⁷Li in the p3/2–p1/2 shell model with a contact force, spin 5/2

⁷Li is modelled as one proton and two neutrons outside an inert ⁴He core, in the finite basis of the orbits 0p3/2 and 0p1/2 at ε = 0 and 3 MeV. They interact only through the contact force −C b³ δ(r₁ − r₂), for oscillator orbitals of length b, with C = 120 MeV for pairs of isospin 0 and 80 MeV for isospin 1. Bound E, the lowest of the 5 levels with spin I = 5/2.

Bounds are rounded outwards (lower ones down, upper ones up). Gaps come from the printed numbers.

Diagonal elements of the interaction V, in MeV:
p3/2–p3/2, J = 0…3: −4.23, −3.81, −0.85, −3.81
p3/2–p1/2, J = 1, 2: −6.35, −3.81 (T = 0) and 0, −1.69 (T = 1)
p1/2–p1/2, J = 0, 1: −2.12, −3.17
Between J = 0 pairs in p3/2, p1/2, V ≈ [−4.23, −2.99; −2.99, −2.12].

Average over all determinants of protons (p3/2)¹, neutrons (p3/2)². Pair counts times means of the unrounded V, isospin 0 then 1, are 1.25·(−3.810) + 1.75·(−1.411) for p3/2–p3/2. With Σε = 0, this centroid, taken without regard to spin, is −7.23.

H is the sum over 3 pairs of V + (ε₁ + ε₂)/2, whose lowest eigenvalues, with their (J, T), are at least −8.595 (1, 0), −5.613 (0, 1), −3.810 (3, 0) and −2.310 (2, 0). So E ≥ 3·(−8.595) ≥ −25.79.

Minimizing ⟨H⟩ over two-body density matrices that obey necessary conditions gives a lower bound. Coupled to good angular momentum, the matrix has 15 entries, with ⟨I²⟩ = 35/4 (which fixes the spin only on average) and ⟨T²⟩ ≥ 3/4. D, Q and G require ⟨O†O⟩ ≥ 0 for O = aa, a†a† and a†a, and T1 and T2 require ⟨O†O + OO†⟩ ≥ 0 for a†a†a† and a†a†a, in blocks labelled by the rank and isospin of O. Where a row's optimum clearly violates a block not yet imposed, one is named.
conditions | blocks, largest size | E ≥ | gap | violated eigenvalue | time
D | 6, 3 | −13.48 | 56% | G(1, 0): −0.081 | 20 ms
DQ | 12, 3 | −13.48 | 56% | G(1, 0): −0.081 | 20 ms
DG | 14, 4 | −13.12 | 52% | T2(1/2, 1/2): −0.030 | 30 ms
DQG | 20, 4 | −13.12 | 52% | T2(1/2, 1/2): −0.030 | 30 ms
+T1 | 27, 5 | −13.12 | 52% | T2(1/2, 1/2): −0.030 | 30 ms
+T2 | 36, 17 | −12.96 | 50% | – | 60 ms
From above, diagonalization (7 states, 20 ms) gives −8.16. So −12.96 ≤ E ≤ −8.16 MeV, with the lower bound from the +T2 row, whose own certificate isn't printed. Gaps to that upper bound are shares of 9.52 MeV, the depth of V's lowest eigenvalue.

In the trial state, the DQG certificate's squares make up its gap of 4.96 MeV (D 75%, G 25%). Of its 8 G blocks, this matters most. Listed, from unrounded values, are the lowest eigenvalue at the DQ optimum, the MeV lost if the block is dropped, its squares' value in the trial state, and the main transitions in its leading square.
block | eigenvalue | loss | value | transitions
(1, 0) | −0.08 | 0.26 | 1.25 | 63% p1/2→p3/2, 20% p1/2→p1/2, 15% p3/2→p1/2

The orbits' occupations (uncertified), and the number of pairs in the fullest J = 0 isotriplet:
optimum | p3/2 | p1/2 | pairs
DQ | 2.60 | 0.40 | 1.37
DQG | 2.52 | 0.48 | 0.83
+T1 | 2.52 | 0.48 | 0.83
+T2 | 2.52 | 0.48 | 0.61
diagonalization | 2.73 | 0.27 | 0

The lowest level of each of these spins, with the same H, has these two lower bounds and upper bound:
I | DQG | +T2 | E ≤
1/2 | −17.19 | −17.18 | −14.87
3/2 | −15.85 | −15.80 | −15.28
5/2 | −13.12 | −12.96 | −8.16
7/2 | −8.69 | −8.13 | −8.11
These figures can't order I = 1/2 against I = 3/2. Above the I = 3/2 level, I = 5/2 lies at 2.32 to 7.64 and I = 7/2 lies at 7.15 to 7.69 MeV. A mixture of the I = 3/2 and 7/2 trial states has the same ⟨I²⟩ as I = 5/2 and an energy of at most −12.29, so no further positivity condition could lift that spin's bound above that energy.